The lowest F° level of three bosons on a centre of charge 10, by projecting the repulsion

Three identical spinless bosons of unit mass and charge −1 move around a fixed charge Z = 10. In the continuum and in atomic units, H = Σᵢ(pᵢ²/2 − 10/rᵢ) + Σᵢ<ⱼ 1/rᵢⱼ. The sector F° has L = 3 and odd parity, with multiplets at E₁ ≤ E₂ ≤ …. Enclose E₁.

Bounds and ranges are rounded outwards (lower ends down, upper ends up), with the blocks' levels rounded down. The shares kept and each step's gap come from the printed numbers.

Without repulsion the orbitals lie at −50/n², and F° begins with 1s²4f at −103.125; 1s²5f at −102. So E₁ ≥ −103.125. As Z → ∞ the lowest level becomes 1s²4f. The hydrogenic Slater integrals of 1s²4f, in units of Z, are F⁰ = 5/8 for 1s²; F⁰ = 122069/1953125, G³ = 704/48828125 for 1s4f.

For a projector P on pair functions, Cauchy–Schwarz gives 1/r₁₂ ≥ P(P r₁₂ P)⁻¹P (Bazley). With a single function this replaces ⟨1/r₁₂⟩ by 1/⟨r₁₂⟩. At Z = 10 the three pairs of 1s²4f F° are:
pair | number | ⟨1/r₁₂⟩ | ⟨r₁₂⟩ | share kept
1s² S | 1 | F⁰ = 6.250 | 0.2188 | 73%
1s4f F° | 2 | F⁰ + G³/7 = 0.6250 | 1.806 | 89%
Summed over pairs, that keeps 5.68 of a repulsion of 7.50.

Let P cover all pairs from 1s, 4f, so that a boson outside this set feels no repulsion. Lower all omitted orbitals of each l to the first of them, written for instance ≥5f (Fox). This comparison Hamiltonian splits into blocks. The inner block, with all three in the set, has three states, starting at −97.447. The others have infinitely degenerate levels. Here are the lowest few, one for each symmetry of the core, which is named by its largest component:
1s² S + ≥5f: −95.429 − 50/25 ≥ −97.429
1s + ≥2p, ≥3d: −50.000 − 50/4 − 50/9 ≥ −68.056
No such block undercuts −97.447, so E₁ ≥ −97.447.

Next we add hydrogenic shells or compact orbitals r^(l+j) exp(−20r), j = 0, 1, …, whose one-boson levels are also replaced by lower bounds. Compact (1,1) means one s and one p in all. At each step E₁ lies above the lesser of the two block columns, and below full CI in the same orbitals, all verified in interval arithmetic. Gaps are relative to 7.224, the best CI energy's rise above −103.125, and times leave out the integrals and the other moves.
step | added | states | inner block's lowest level | lowest other block | CI | gap | seconds | other moves tried, and their gaps
1 | 1s, 4f | 3 | −97.447 | S + ≥5f at −97.429 | −95.624 | 25% | 0.04 | –
2 | compact (1,1) | 10 | −96.402 | S + ≥5f at −96.384 | −95.690 | 9.9% | 0.02 | 5f: 24%
3 | compact (2,2,1) | 39 | −96.140 | S + ≥5f at −96.122 | −95.756 | 5.3% | 0.03 | 5f: 8.3%
4 | 5f | 78 | −96.138 | S + ≥6f at −95.511 | −95.869 | 3.7% | 0.03 | compact (3,3,2,1): 4.0%
5 | compact (3,3,2,1) | 269 | −96.065 | S + ≥6f at −95.437 | −95.888 | 2.5% | 0.1 | 6f: 3.6%
6 | compact (5,4,3,2) | 696 | −96.032 | S + ≥6f at −95.404 | −95.893 | 1.9% | 0.1 | 6f: 2.3%
7 | compact (7,6,5,4,3) | 3634 | −95.997 | S + ≥6f at −95.371 | −95.894 | 1.4% | 0.3 | 6f: 1.8%
8 | 6f | 4239 | −95.994 | S + ≥7f at −95.003 | −95.899 | 1.3% | 0.3 | –
9 | 7f | 4912 | −95.993 | S + ≥8f at −94.764 | −95.901 | 1.3% | 0.4 | –
Thus −95.993 ≤ E₁ ≤ −95.901, from step 9.

These diagnostics are uncertified, and use unrounded values. The last CI state's repulsion of 6.94 comes mainly from the pair symmetries below. The fourth column is the share that the projection misses in each step's own CI state. The last is how far the lowest inner level, whichever state that then is, falls if this symmetry's repulsion is dropped.
symmetry | pairs | repulsion | missed at steps 1–9 | fall
S | 1.00 | 5.94 | 27%, 6.5%, 3.2%, 3.2%, 2.3%, 1.8%, 1.3%, 1.3%, 1.3% | 6.02
F° | 2.00 | 0.999 | 11%, 11%, 11%, 2.3%, 2.3%, 2.2%, 1.8%, 1.3%, 1.1% | 1.11
In all 0.085 is missed, 87% of it in S pairs, against a last gap of 0.092. Traces aside, the CI state (in brackets, the inner block's) has 2.000 (2.000) s and 1.000 (1.000) f bosons, and in unscreened orbitals it includes 88.5% (90.7%) 1s²4f and 11% (8.7%) 1s²5f.

The F° continuum starts at the lowest S level of two bosons, which a separate calculation puts in [−93.907, −93.906]. So E₁ is bound by 1.994 to 2.087. With the inner block's next level in place of its lowest, the lower bound on E₂ first clears −95.901 at step 4, with −95.511, and reaches −95.272 at step 9, which proves E₂ − E₁ ≥ 0.629.

Beyond first order, Δ = E₁ + (33/32)Z² − 0.75000Z lies in [−0.368, −0.276]. Projection and CI at other charges give:
Z = 6 (1s, 4f–7f + 25 compact): E₁ in [−32.949, −32.905], Δ in [−0.324, −0.280]
Z = 18 (1s, 4f–8f + 25 compact): E₁ in [−321.090, −320.897], Δ in [−0.465, −0.272]